A Landau-level droplet of five bosons at L = 16 with Coulomb repulsion: bounds from smaller clusters

Five bosons in the plane are restricted to one Landau level, with orbitals of angular momentum 0, 1, 2, … and total angular momentum L = 16, which leaves 101 states. A pair of relative angular momentum m (even) has the energy V_m = (2m − 1)!!/(2m)!!, which is 1/r in the lowest level, scaled. Bound the least interaction energy E.

Bounds are rounded outwards (lower ones down, upper ones up), the certificate's constant down, and the first term of each S(x) up. Gaps come from the printed numbers.

The energy is Σ V_m n_m, where n_m ≥ 0 is the mean number of pairs with that m, so conditions on the n_m bound it from below. The m of the 10 pairs sum to 5/2 times the part of L that isn't in the centre of mass, so Σ m n_m ≤ 5·16/2 = 40, a mean m ≤ 4. The optimum, on the convex hull of V_m, is n₄ = 10, with V₄ = 35/128, so E ≥ 10·(35/128) → 2.73.

The guiding-centre structure factor at wave number √x is a mean square. Averaged over directions, that says S(x) = 2.5 exp(x/2) + Σ n_m L_m(x) ≥ 0, with Laguerre's L_m. With the first term rounded up, that optimum has S(0.8) ≈ 3.73 + 10·(−0.604) ≈ −2.3. Imposing it at 19 points up to x = 5 gives 3.00, at n₂ ≈ 4.26, n₄ ≈ 3.61 and n₈ ≈ 2.13 (rounded afterwards). The rounded certificate is V_m ≥ 0.4724 − 0.032 m + 0.12 L_m(0.8) for m = 0, 2, …, 16, so E ≥ 10·0.4724 − 0.032·40 − 0.12·3.73 ≥ 2.99. The unrounded certificate, which isn't printed, proves the stronger 3.00.

Clusters give another bound. Let e_k(M) be the least energy of k particles with angular momentum M. Any k of the five have the same energy per pair as the whole, and a mean internal M ≤ 16(k − 1)/4, so the lower convex hull of e_k over all M ≤ 16 bounds that energy. Only M near the mean are listed, but the hull also takes in the others, bounded by diagonalization or by the hull for k − 1.
k = 3, mean M ≤ 8: for M = 3 to 13, e₃ ≥ 1.5937, 1.5937, 1.5395, 0.9897, 0.9897, 0.9259, 0.8102, 0.8102, 0.7854, 0.6984, 0.6984. The hull rests on M = 6 and 9, so E ≥ (10/3)·[(1/3)·0.9897 + (2/3)·0.8102] ≥ 2.90.
k = 4, mean M ≤ 12: for M = 7 to 16, e₄ ≥ 2.8753, 2.4446, 2.4446, 2.3707, 2.3125, 1.8092, 1.8092, 1.7522, 1.672, 1.569. The hull rests on M = 12, so E ≥ (10/6)·1.8092 ≥ 3.01.

From above, the best single configuration, in the orbitals 0¹ 4⁴ (exponents are occupations), has n₀, n₂, …, n₁₄ ≈ 2.14, 3.94, 1.34, 0.94, 1.64, 0, 0, 0 and, from all its unrounded n_m, E ≤ 4.52. Diagonalization gives 0.77, 3.82, 2.31, 1.47, 1.05, 0.53, 0.05, 0.0003 and E ≤ 3.48.
bound | largest matrix | E ≥ | gap/3.48 | time
pairs | 1 | 2.73 | 22% | –
pairs and S(x) | 1 | 3.00 | 14% | 1 ms
k = 3 | 21 | 2.90 | 17% | 20 ms
k = 4 | 64 | 3.01 | 14% | 20 ms

For L = 13 to 18, the best of these methods, rerun at each L, put E in [3.61, 4.03], [3.41, 3.90], [3.21, 3.50], [3.01, 3.48], [2.94, 3.42], [2.86, 3.35].